Two-electron density-matrix bounds for doublet CuSi at 3.2 Å, (7e, 6o)

The bond is stretched from 2.19 to 3.2 Å. H is the Coulomb Hamiltonian of 7 electrons in the 6 natural orbitals of a ²B₁ CASSCF/cc-pVDZ solution, with 18 inner orbitals (11 a₁, 1 a₂, 3 b₁, 3 b₂) kept full. This finite model is defined by its integrals in double precision, and its lower bounds say nothing about the continuum.

Orbitals (C2v labels; outer means beyond the valence shells):
1 (b₁), 2 (b₂): Cu 3dπ
3 (a₁): Cu 3d
4 (b₁): Si 3pπ
5 (a₁): outer Cu d
6 (b₂): outer Cu dπ

The determinant Φ with occupations |222100⟩ and unpaired spins up lies at −1927.7961 hartree. E is H's lowest doublet eigenvalue, in millihartree (mEh) from there, and −E will be called the correlation energy. How closely does each positivity condition bound E, and what does it forbid?

Energy bounds are rounded outwards (lower ones down, upper ones up). The gaps and percentages that follow come from the printed numbers, and are rounded down where marked ≥.

⟨H⟩ is linear in the one- and two-electron density matrices (the moments), so its minimum under conditions that every state obeys is a lower bound, here certified in interval arithmetic. The minimizing moments are called the optimum. With annihilators a, occupations n = a†a and their total N, ⟨B†B⟩ ≥ 0 for any linear combination B of monomials aa (D), a†a† (Q) or a†a (G). For aaa (T1) or a†aa (T2), the three-electron terms cancel in ⟨B†B + BB†⟩ ≥ 0. With S_z = S = 1/2, the sum rules are ⟨X(N↑ − 4)⟩ = ⟨X(N↓ − 3)⟩ = ⟨XS₊⟩ = 0 for X = 1 or a†a. They fix 6 ↑↑, 12 ↑↓ and 3 ↓↓ electron pairs, and 1, 6 and 3 hole pairs. The 276 distinct moments fill blocks of these sizes.
operators | A₁ | A₂ | B₁ | B₂
D, Q, ΔS_z = 0 | 12 | 8 | 8 | 8
D, Q, ΔS_z = ±1 | 3 | 4 | 4 | 4
G, ΔS_z = 0 | 24 | 16 | 16 | 16
G, ΔS_z = ±1 | 12 | 8 | 8 | 8
T1, ΔS_z = ±1/2 | 22 | 24 | 22 | 22
T1, ΔS_z = ±3/2 | 4 | 8 | 4 | 4
T2, ΔS_z = ±1/2 | 78 | 72 | 78 | 78
T2, ΔS_z = ±3/2 | 22 | 24 | 22 | 22

H couples Φ by V = 364 mEh to a function with occupations |211111⟩ that lies Δ = 4073 above it, so those two alone reach about Δ/2 − √(V² + Δ²/4) = −32. Full CI (54 ²B₁ functions) gives a state Ψ with the leading weights |222100⟩ 0.9887, |211111⟩ 0.0065, |220120⟩ 0.0024, |202102⟩ 0.0023 and occupations 2.000, 1.989, 1.989, 1.000, 0.011, 0.011. Ψ proves E ≤ −50.0786 and is numerically exact, so a lower bound's gap to that is its own slack. Among cheaper upper bounds, CISD (23 functions) gives −49.56, CISDT (44 functions) gives −49.78 and CISDTQ (53 functions) gives −50.0784, with excitations counted by orbital occupations.

In the ladder, Pauli caps each spin orbital at one electron. An eigenvalue is the least value of a condition's mean square over B with coefficients of norm 1, and the last column has those below −10⁻⁵ of the next two conditions, at each optimum.
conditions | E ≥ | gap | gap over −E | seconds | eigenvalues
D | −3488 | 3437.9214 | 6865% | 0.08 | Q −2.5, G −8.9
D+Pauli | −2097 | 2046.9214 | 4087% | 0.1 | Q −1.0, G −3.3
DQ | −209.6 | 159.5214 | 319% | 0.2 | G −0.31, T1 −0.080
DG | −51.143 | 1.0644 | 2.1% | 0.2 | Q −0.0026, T1 −0.0023
DQG | −50.479 | 0.4004 | 0.80% | 0.2 | T1 −0.00004, T2 −0.00013
DQG+T1 | −50.428 | 0.3494 | 0.70% | 0.4 | T2 −0.00011
DQG+T2 | −50.1405 | 0.0619 | 0.12% | 1.3 | –
DQG+T1+T2 | −50.1405 | 0.0619 | 0.12% | 1.4 | –

D alone lets orbital 4 [Si 3pπ] hold 3.49 electrons, and Pauli closes 40% of the D gap.

The D+Pauli optimum violates Q, for example on orbital 4 [Si 3pπ]. For B = a†₄↑a†₄↓, B†B = (1−n₄↑)(1−n₄↓) = 1 − n₄↑ − n₄↓ + n₄↑n₄↓ has the rounded mean 0.000 in Ψ, but −0.998 in that optimum. In all, Q closes 92% of the D+Pauli gap. Imposing this inequality alone gives E ≥ −1189, or 48% of the gain from Q.

The DQ optimum violates G, for example on orbitals 2 [Cu 3dπ], 3 [Cu 3d], 5 [outer Cu d] and 6 [outer Cu dπ]. Take B₁ = a†₅↓a₃↓, B₂ = a†₆↑a₂↑ and B₃ = a†₂↓a₆↓.
rounded mean of | Ψ | DQ
B₁†B₁ = n₃↓(1−n₅↓) = n₃↓ − n₃↓n₅↓ | 0.994 | 0.971
B₂†B₂ = n₂↑(1−n₆↑) = n₂↑ − n₂↑n₆↑ | 0.994 | 0.971
B₃†B₃ = (1−n₂↓)n₆↓ = n₆↓ − n₂↓n₆↓ | 0.006 | 0.029
B₁†B₂ = a†₃↓a₅↓a†₆↑a₂↑ = −a†₃↓a†₆↑a₅↓a₂↑ | −0.004 | 0.000
B₁†B₃ = a†₃↓a₅↓a†₂↓a₆↓ = −a†₂↓a†₃↓a₆↓a₅↓ | 0.038 | 0.181
B₂†B₃ = a†₂↑a₆↑a†₂↓a₆↓ = a†₂↑a†₂↓a₆↓a₆↑ | −0.048 | −0.169
For B = B₁ − B₂ − 4B₃, the last column gives ⟨B†B⟩ = 0.971 + 0.971 + 16×0.029 − 2×0.000 − 8×0.181 − 8×0.169 = −0.394, against 1.404 in Ψ. In all, G closes 99.7% of the DQ gap. Imposing this 3×3 block alone gives E ≥ −189.5, or 13% of the gain from G. All of G on these 4 orbitals gives E ≥ −65.93, or 90% of that gain.

The DG optimum violates Q, for example on orbitals 1 [Cu 3dπ], 3 [Cu 3d] and 5 [outer Cu d]. Take B₁ = a†₅↑a†₅↓, B₂ = a†₃↑a†₃↓ and B₃ = a†₁↑a†₁↓.
rounded mean of | Ψ | DG
B₁†B₁ = (1−n₅↑)(1−n₅↓) = 1 − n₅↑ − n₅↓ + n₅↑n₅↓ | 0.9910 | 0.9912
B₂†B₂ = (1−n₃↑)(1−n₃↓) = 1 − n₃↑ − n₃↓ + n₃↑n₃↓ | 0.0025 | 0.0023
B₃†B₃ = (1−n₁↑)(1−n₁↓) = 1 − n₁↑ − n₁↓ + n₁↑n₁↓ | 0.0000 | 0.0001
B₁†B₂ = a₅↓a₅↑a†₃↑a†₃↓ = a†₃↑a†₃↓a₅↓a₅↑ | −0.0489 | −0.0518
B₁†B₃ = a₅↓a₅↑a†₁↑a†₁↓ = a†₁↑a†₁↓a₅↓a₅↑ | −0.0039 | −0.0158
B₂†B₃ = a₃↓a₃↑a†₁↑a†₁↓ = a†₁↑a†₁↓a₃↓a₃↑ | 0.0002 | −0.0003
For B = B₁ + 11B₂ + 10B₃, the last column gives ⟨B†B⟩ = 0.9912 + 121×0.0023 + 100×0.0001 − 22×0.0518 − 20×0.0158 − 220×0.0003 = −0.2421, against 0.1837 in Ψ. In all, Q closes 62% of the DG gap. Imposing this 3×3 block alone gives E ≥ −50.903, or 36% of the gain from Q. All of Q on these 3 orbitals gives E ≥ −50.889, or 38% of that gain.

The DQG optimum violates T1, for example on orbitals 1 [Cu 3dπ], 4 [Si 3pπ] and 6 [outer Cu dπ]. For B = a₆↓a₄↓a₁↓ (braces are anticommutators), {B†, B} = n₁↓n₄↓n₆↓ + (1−n₁↓)(1−n₄↓)(1−n₆↓) = 1 − n₁↓ − n₄↓ − n₆↓ + n₁↓n₄↓ + n₁↓n₆↓ + n₄↓n₆↓ has the mean 0.000015 in Ψ, but −0.000012 in that optimum. In all, T1 closes 13% of the DQG gap. Imposing this inequality alone gains next to nothing. All of T1 on these 3 orbitals gains next to nothing.

The DQG optimum violates T2, for example on orbitals 1 [Cu 3dπ], 3 [Cu 3d], 4 [Si 3pπ] and 5 [outer Cu d]. Take B₁ = a†₄↓a₅↓a₁↑ and B₂ = a†₁↓a₃↓a₁↑.
rounded mean of | Ψ | DQG
{B₁†, B₁} = n₁↑(1−n₄↓)n₅↓ + (1−n₁↑)n₄↓(1−n₅↓) = n₄↓ − n₁↑n₄↓ + n₁↑n₅↓ − n₄↓n₅↓ | 0.00570 | 0.00581
{B₂†, B₂} = n₁↑(1−n₁↓)n₃↓ + (1−n₁↑)n₁↓(1−n₃↓) | 0.00002 | −0.00001
{B₁†, B₂} = [n₁↑ + (1−n₁↑)]a†₁↓a†₅↓a₄↓a₃↓ = a†₁↓a†₅↓a₄↓a₃↓ | 0.00037 | 0.00041
The last column's −0.00001 for B₂ is already impossible, and the cross term makes it worse. For B = B₁ − 9B₂, ⟨B†B + BB†⟩ = 0.00581 − 81×0.00001 − 18×0.00041 = −0.00238, against 0.00066 in Ψ. In all, T2 closes 85% of the DQG gap. Imposing this 2×2 block alone gives E ≥ −50.477, or 0.6% of the gain from T2. All of T2 on these 4 orbitals gives E ≥ −50.467, or 3.5% of that gain.

The DQG+T1 optimum violates T2, for example on orbitals 2 [Cu 3dπ], 3 [Cu 3d], 5 [outer Cu d] and 6 [outer Cu dπ]. Take B₁ = a†₂↓a₆↑a₃↑ and B₂ = a†₆↓a₆↑a₅↑.
rounded mean of | Ψ | DQG+T1
{B₁†, B₁} = (1−n₂↓)n₃↑n₆↑ + n₂↓(1−n₃↑)(1−n₆↑) = n₂↓ − n₂↓n₃↑ − n₂↓n₆↑ + n₃↑n₆↑ | 0.004708 | 0.004800
{B₂†, B₂} = n₅↑n₆↑(1−n₆↓) + (1−n₅↑)(1−n₆↑)n₆↓ | 0.002959 | 0.003010
{B₁†, B₂} = [n₆↑ + (1−n₆↑)]a†₃↑a†₆↓a₅↑a₂↓ = a†₃↑a†₆↓a₅↑a₂↓ | 0.003732 | 0.003806
In the last column the cross term's size exceeds the Cauchy–Schwarz limit √(0.004800×0.003010) = 0.003801. For B = 4B₁ − 5B₂, ⟨B†B + BB†⟩ = 16×0.004800 + 25×0.003010 − 40×0.003806 = −0.000190, against 0.000023 in Ψ. In all, T2 closes 82% of the DQG+T1 gap. Imposing this 2×2 block alone gains next to nothing. All of T2 on these 4 orbitals gives E ≥ −50.370, or 20% of the gain from T2.

The optima's moments, here and above, are uncertified. In this selection, n with no arrow counts both spins, and S is an orbital's spin.
rounded mean of | Ψ | DQG+T1+T2 | DQG+T1 | DQG | DQ
n₁ | 2.000 | 2.000 | 2.000 | 2.000 | 1.869
n₂ | 1.989 | 1.989 | 1.989 | 1.989 | 1.942
n₃ | 1.989 | 1.989 | 1.988 | 1.988 | 1.942
n₄ | 1.000 | 1.000 | 1.000 | 1.000 | 1.131
n₅ | 0.011 | 0.011 | 0.012 | 0.012 | 0.058
n₆ | 0.011 | 0.011 | 0.011 | 0.011 | 0.058
a†₅↑a†₅↓a₃↓a₃↑ | −0.049 | −0.049 | −0.049 | −0.050 | −0.168
a†₆↑a†₆↓a₂↓a₂↑ | −0.048 | −0.048 | −0.048 | −0.049 | −0.169
a†₆↑a†₆↓a₁↓a₁↑ | −0.004 | −0.004 | −0.004 | −0.006 | −0.007
S₂·S₆ | −0.005 | −0.005 | −0.005 | −0.005 | 0.000

So −50.1405 ≤ E ≤ −50.0786. CISD provably holds at least 49.56/50.479 ≥ 98.1% of the correlation energy by DQG, and 49.56/50.1405 ≥ 98.8% by DQG+T1+T2.